The scattering length of the finite-range potential r³(1 − r²) in the s wave, bounded by its Born series

In the continuum in three dimensions, H = −∇² + g v(r) (ħ = 1, mass ½), with v(r) = r³(1 − r²) for r < 1 and v = 0 beyond. At zero energy and ℓ = 0 the radial function R approaches 1 − a/r. How tightly do N Born terms confine a at g = 250 and g = −18.1, and what changes with ℓ = 1?

Bounds are rounded outwards (lower ones down, upper ones up), as is the limit on the eigenvalues x, but coefficients in formulas go to the nearest. Percentages, except shares of μ, come from the printed numbers.

Expand R = Σ(−g)ⁿfₙ from the free solution f₀ = 1. Later orders are bounded and solve −fₙ₊₁″ − 2fₙ₊₁′/r = v fₙ with fₙ₊₁′(1) = −fₙ₊₁(1). Then a = m₀g − m₁g² + m₂g³ − …, with mₙ = fₙ₊₁(1).

v f₀ = r³ − r⁵
f₁ = 2/35 − r⁵/30 + r⁷/56
m₀ = 1/24 ≈ 0.04166667
v f₁ = 2r³/35 − 2r⁵/35 − r⁸/30 + 43r¹⁰/840 − r¹²/56
f₂ = 1031/352800 − r⁵/525 + r⁷/980 + r¹⁰/3300 − 43r¹²/131040 + r¹⁴/11760
m₁ = 3/1430 ≈ 0.002097902
m₂ = 7877/74131200, m₃ ≈ 5.383665×10⁻⁶, m₄ ≈ 2.727753×10⁻⁷, m₅ ≈ 1.382079×10⁻⁸, m₆ ≈ 7.002617×10⁻¹⁰

These are moments of a positive measure μ on the eigenvalues x of the Birman–Schwinger kernel K = √v (−∇²)⁻¹ √v, and a = ∫ g dμ/(1 + gx). Here Tr K = 2/35 ≈ 0.057143 and Tr K² = 13/5040 ≈ 0.0025794, which exceeds each x², so 0 < x < 1/19.6. For g > −19.6, Jensen's inequality for dμ shows that (g/24)/(1 + 36g/715) is below a for repulsion and above it for attraction. For x dμ it gives a ≤ g/24 − (3g²/1430)/(1 + 7877g/155520). For (1 − 19.6x)dμ, whose mean is (m₁ − 19.6m₂)/(m₀ − 19.6m₁) = 2827/101520, it gives a ≥ 0.00120603g/(1 + 2827g/101520) + 0.0404606g/(1 + 5g/98). With m₀m₂ − m₁² = 6667/254418278400, m₀m₃ − m₁m₂ ≈ 1.4014×10⁻⁹ and m₁m₃ − m₂² ≈ 3.7346×10⁻¹², the two-point Gauss rule sharpens the first formula to (g/24 + 0.000130431g²)/(1 + 0.0534800g + 0.000142517g²). Decimals are shown rounded, while these formulas, the Born sums and the bounds use unrounded ones. The tables use such rules for N moments, fixing nodes at the ends of the range as needed (Radau, Lobatto), and gaps are relative to a as found by direct integration.

At g = 250 the series diverges, its radius being below m₀/m₁ ≈ 19.86:
N | Born sum | lower | upper | gap
1 | 10.42 | 0.757 | 10.42 | 1210%
2 | −120.7 | 0.766 | 0.885 | 15%
3 | 1540 | 0.773 | 0.820 | 5.9%
4 | −19490 | 0.79771 | 0.817 | 2.4%
5 | 246900 | 0.79778 | 0.79865 | 0.11%
6 | −3127000 | 0.7984877 | 0.79864 | 0.019%
7 | 3.961×10⁷ | 0.7984882 | 0.79849414 | 0.00074%
Direct integration (uncertified) gives 0.79849358, so the upper bound has 96% of the slack at N = 4. The hard sphere's a ≤ 1 beats the upper bound up to N = 1.

At g = −18.1 the sector has no bound state, since 18.1 < 19.6:
N | Born sum | lower | upper | gap
1 | −0.7542 | −9.86 | −0.75 | 101%
2 | −1.441 | −9.74 | −8.50 | 14%
3 | −2.072 | −9.62 | −9.010 | 6.7%
4 | −2.649 | −9.26 | −9.03958 | 2.4%
5 | −3.179 | −9.0418 | −9.0397529 | 0.023%
6 | −3.665 | −9.039788 | −9.039755702 | 0.00036%
Direct integration (uncertified) gives −9.039755713, so the four-term sum misses by 71% and the Gauss rule by 0.0019%.

With ℓ = 1, R approaches r − a/r², R/r = Σ(−g)ⁿfₙ, f₀ = 1 and −fₙ₊₁″ − 4fₙ₊₁′/r = v fₙ with fₙ₊₁′(1) = −3fₙ₊₁(1):
v f₀ = r³ − r⁵
f₁ = 2/105 − r⁵/40 + r⁷/70
m₀ = 1/120 ≈ 0.008333333
v f₁ = 2r³/105 − 2r⁵/105 − r⁸/40 + 11r¹⁰/280 − r¹²/70
f₂ = 11/39200 − r⁵/2100 + r⁷/3675 + r¹⁰/5200 − 11r¹²/50400 + r¹⁴/16660
m₁ = 11/99450 ≈ 0.0001106083
m₂ = 3199/2100384000, m₃ ≈ 2.107846×10⁻⁸
Now Tr K = 2/105 ≈ 0.019048, so 0 < x < 1/52. For g > −52, (68651g/9768540)/(1 + 16493g/1355640) + 0.00130557g/(1 + g/52) ≤ a ≤ g/120 − (11g²/99450)/(1 + 3199g/232320). At g = 250 that is 0.490 ≤ a ≤ 0.528, around the integrated 0.51349, a gap of 7.4% instead of 5.9%. The Gauss rule (g/120 + 0.0000202606g²)/(1 + 0.0157043g + 0.0000256762g²) gives a ≥ 0.51289. Numerically, the largest x is 1/72.19 instead of 1/19.74, and its share of μ 95% instead of 99%.